Building Bazley's bound for ¹Σ⁺ and ³Σ⁺ in two electrons on three charges 1/2 (line with spacings R and 2R, R = 5 bohr)

Two electrons move in the continuum around fixed point charges: X(1), X(2) and X(3) lie on a line in that order, with spacings R and 2R, where R = 5. In atomic units Ĥ = h₁ + h₂ + 1/r₁₂, with h = −∇²/2 − (1/2)/r_X(1) − (1/2)/r_X(2) − (1/2)/r_X(3). Energies omit the Coulomb energy among the centres, (1/4)/5 + (1/4)/10 + (1/4)/15 ≈ 0.092. The point group is C∞v, of whose rotations about the z axis only multiples of 45° are used to sort the states. In each of the sectors ¹Σ⁺ (totally symmetric) and ³Σ⁺, the levels are E₀ ≤ E₁ ≤ …, with each multiplet counted once. Which configurations carry the lower bound on E₀?

Bounds are rounded outwards (lower ones down, upper ones up), and M's diagonal is rounded up with a margin. Gaps and percentages come from the printed numbers.

The states of h below −0.072 are counted by the eigenvalues above 1 of its Birman–Schwinger kernel. Expanding that in 1155 Sturmians, with a bound on the rest, shows that eigenvalue number 18 is at most 0.979, so there are only 17: 7×σ + 4×π + δ. Gaussian orbitals |i⟩ approximate those, and 5×σ + 3×π + δ more, marked °, allow for correlation. Bounds on their residuals prove h ≥ Σ eᵢ|i⟩⟨i| − 0.072(1 − P), where P projects on all 30. These are the main ones used below, with their radius about the centre of charge, their mean inverse distance from each kind of centre (which shows where they sit) and their e:

orbital | √⟨r²⟩ | ⟨1/r_X(1)⟩ | ⟨1/r_X(2)⟩ | ⟨1/r_X(3)⟩ | e
1σ | 5.01 | 0.34 | 0.42 | 0.09 | −0.2905
2σ | 6.77 | 0.31 | 0.26 | 0.18 | −0.2187
3σ | 8.19 | 0.16 | 0.18 | 0.40 | −0.2063
4σ | 8.4 | 0.12 | 0.18 | 0.14 | −0.1256
5σ | 9.6 | 0.15 | 0.14 | 0.12 | −0.1038
7σ | 14 | 0.08 | 0.10 | 0.13 | −0.0857
9σ° | 11 | 0.17 | 0.14 | 0.17 | −0.0489
11σ° | 10 | 0.32 | 0.16 | 0.19 | −0.0314

Without repulsion a configuration has its bare energy, the sum of its e. A state with an electron outside P is only known to lie above −0.2905 − 0.072 = −0.3625, a ceiling on every bound from these orbitals. Bazley's projection restores part of the repulsion: by Cauchy–Schwarz, 1/r₁₂ is at least the operator that is (Q r₁₂ Q)⁻¹ on a set Q of configurations and 0 elsewhere, so that replacement lowers every level. A bound is set either by an eigenvalue of the matrix inside Q or by something left outside. Q starts from the lowest configuration. Each later step adds the lowest one outside if that holds the bound down, and otherwise the one that gains most at that step. The first few give a certificate: with their bare energies D on a diagonal and a rounded matrix M ≥ Q r₁₂ Q, completing squares in D + M⁻¹ − x leaves as many negative ones as there are eigenvalues below x. That is done with the exact M⁻¹ and shown rounded, without terms under 0.0005, and rounding M and x can leave it a little below the table's row for the same configurations. The conclusions use each table's last row, and not these short certificates.

¹Σ⁺ has 12·13/2 (σ⊗σ) + 7·8/2 (π⊗π) + 2·3/2 (δ⊗δ) = 109 configurations. From above, 256 correlated Gaussians give −0.4172, which leaves 0.1638 to recover from bare (1σ)².

added to Q | its bare energy | bound set by | E₀ ≥ | recovered
(1σ)² | −0.2905 − 0.2905 = −0.5810 | 1σ 2σ | −0.5092 | 43.8%
1σ 2σ | −0.2905 − 0.2187 = −0.5092 | 1σ 3σ | −0.4968 | 51.4%
1σ 3σ | −0.2905 − 0.2063 = −0.4968 | (2σ)² | −0.4374 | 87.7%
(2σ)² | −0.2187 − 0.2187 = −0.4374 | 2σ 3σ | −0.4250 | 95.2%
2σ 3σ | −0.2187 − 0.2063 = −0.4250 | Q's matrix | −0.4184 | 99.3%
1σ 5σ | −0.2905 − 0.1038 = −0.3943 | Q's matrix | −0.4182 | 99.4%
1σ 11σ° | −0.2905 − 0.0314 = −0.3219 | Q's matrix | −0.4181 | 99.5%
1σ 7σ | −0.2905 − 0.0857 = −0.3762 | Q's matrix | −0.4180 | 99.5%
all 109 |  | Q's matrix | −0.4177 | 99.7%

For the first five, with x = −0.419:

rows of M | rows of M⁻¹, to four decimals | diagonal of D + M⁻¹ − x
4.50  −0.06  0.48  −0.92  −0.65 | 0.2344  −0.0022  −0.0105  0.0315  0.0323 | 0.0724
−0.06  6.04  −3.43  0.48  −0.73 | −0.0022  0.2061  0.0694  0.0035  0.0117 | 0.1159
0.48  −3.43  10.10  −1.56  1.09 | −0.0105  0.0694  0.1266  0.0167  −0.0093 | 0.0488
−0.92  0.48  −1.56  8.24  −1.84 | 0.0315  0.0035  0.0167  0.1362  0.0375 | 0.1178
−0.65  −0.73  1.09  −1.84  6.82 | 0.0323  0.0117  −0.0093  0.0375  0.1626 | 0.1566

The quadratic form is about 0.157(v₅ + 0.206v₁ + 0.075v₂ − 0.060v₃ + 0.239v₄)² + 0.115(v₂ − 0.041v₁ + 0.609v₃ + 0.006v₄)² + 0.109(v₄ + 0.219v₁ + 0.170v₃)² + 0.0604(v₁ − 0.162v₃)² + 0.0009v₃². Outside Q nothing is below 1σ 4σ at −0.4161, so E₀ ≥ −0.419, against the table's −0.4184. Ignoring everything outside Q, (1σ)² alone, with its own ⟨r₁₂⟩, would give the false −0.5810 + 1/4.483 ≈ −0.358. Using only M's diagonal would give −0.416, which is 0.0012 above the upper bound.

³Σ⁺ has 12·11/2 (σ⊗σ) + 7·6/2 (π⊗π) + 2·1/2 (δ⊗δ) = 88 configurations. From above, 256 correlated Gaussians give −0.4170, which leaves 0.0922 to recover from bare 1σ 2σ.

added to Q | its bare energy | bound set by | E₀ ≥ | recovered
1σ 2σ | −0.2905 − 0.2187 = −0.5092 | 1σ 3σ | −0.4968 | 13.4%
1σ 3σ | −0.2905 − 0.2063 = −0.4968 | 2σ 3σ | −0.4250 | 91.3%
2σ 3σ | −0.2187 − 0.2063 = −0.4250 | Q's matrix | −0.4181 | 98.8%
1σ 11σ° | −0.2905 − 0.0314 = −0.3219 | Q's matrix | −0.4180 | 98.9%
1σ 5σ | −0.2905 − 0.1038 = −0.3943 | Q's matrix | −0.4179 | 99.0%
1σ 7σ | −0.2905 − 0.0857 = −0.3762 | Q's matrix | −0.4178 | 99.1%
1σ 9σ° | −0.2905 − 0.0489 = −0.3394 | Q's matrix | −0.4177 | 99.2%
all 88 |  | Q's matrix | −0.4175 | 99.5%

For the first four, with x = −0.419:

rows of M | rows of M⁻¹, to four decimals | diagonal of D + M⁻¹ − x
7.88  −2.52  1.48  0.45 | 0.1393  0.0309  −0.0117  −0.0048 | 0.0491
−2.52  10.60  −1.82  −0.46 | 0.0309  0.1037  0.0112  0.0034 | 0.0259
1.48  −1.82  12.84  −0.06 | −0.0117  0.0112  0.0808  0.0015 | 0.0748
0.45  −0.46  −0.06  10.27 | −0.0048  0.0034  0.0015  0.0977 | 0.1948

The quadratic form is about 0.195(v₄ − 0.025v₁ + 0.017v₂ + 0.008v₃)² + 0.0748(v₃ − 0.156v₁ + 0.149v₂)² + 0.0471(v₁ + 0.694v₂)² + 0.0015v₂². Outside Q nothing is below 1σ 4σ at −0.4161, so E₀ ≥ −0.419, against the table's −0.4180. Ignoring everything outside Q, 1σ 2σ alone, with its own ⟨r₁₂⟩, would give the false −0.5092 + 1/7.867 ≈ −0.382.

Taking out of the full Q every configuration with an orbital of one symmetry lowers the bounds by:

orbitals | ¹Σ⁺ | ³Σ⁺
σ | 0.1633 (to bare (1σ)²) | 0.0917 (to bare 1σ 2σ)
π | 0.0001 | 0.0001
δ | under 0.0001 | under 0.0001

The full bounds took 17 s. In the vector that attains each (uncertified), the slack comes from the projected repulsion and from replacing h by e. Those two parts reach from the unrounded bound up to that vector's own true energy, and so need not add up to the gap to the Gaussians' upper bound. That gap is also given relative to the ionization energy (the ion's ground energy, from a separate trial function, less this level's upper bound: −0.290 + 0.417 = 0.127 for ¹Σ⁺, −0.290 + 0.417 = 0.127 for ³Σ⁺).

sector | leading weights | true − projected repulsion | ⟨h₁ + h₂⟩ − bare | gap
¹Σ⁺ | 1σ 3σ 0.674, 1σ 2σ 0.248, (2σ)² 0.029 | under 0.0002 | 0.0004 | 0.0005 (0.39%)
³Σ⁺ | 1σ 3σ 0.625, 1σ 2σ 0.316, 2σ 3σ 0.045 | under 0.0002 | 0.0004 | 0.0005 (0.39%)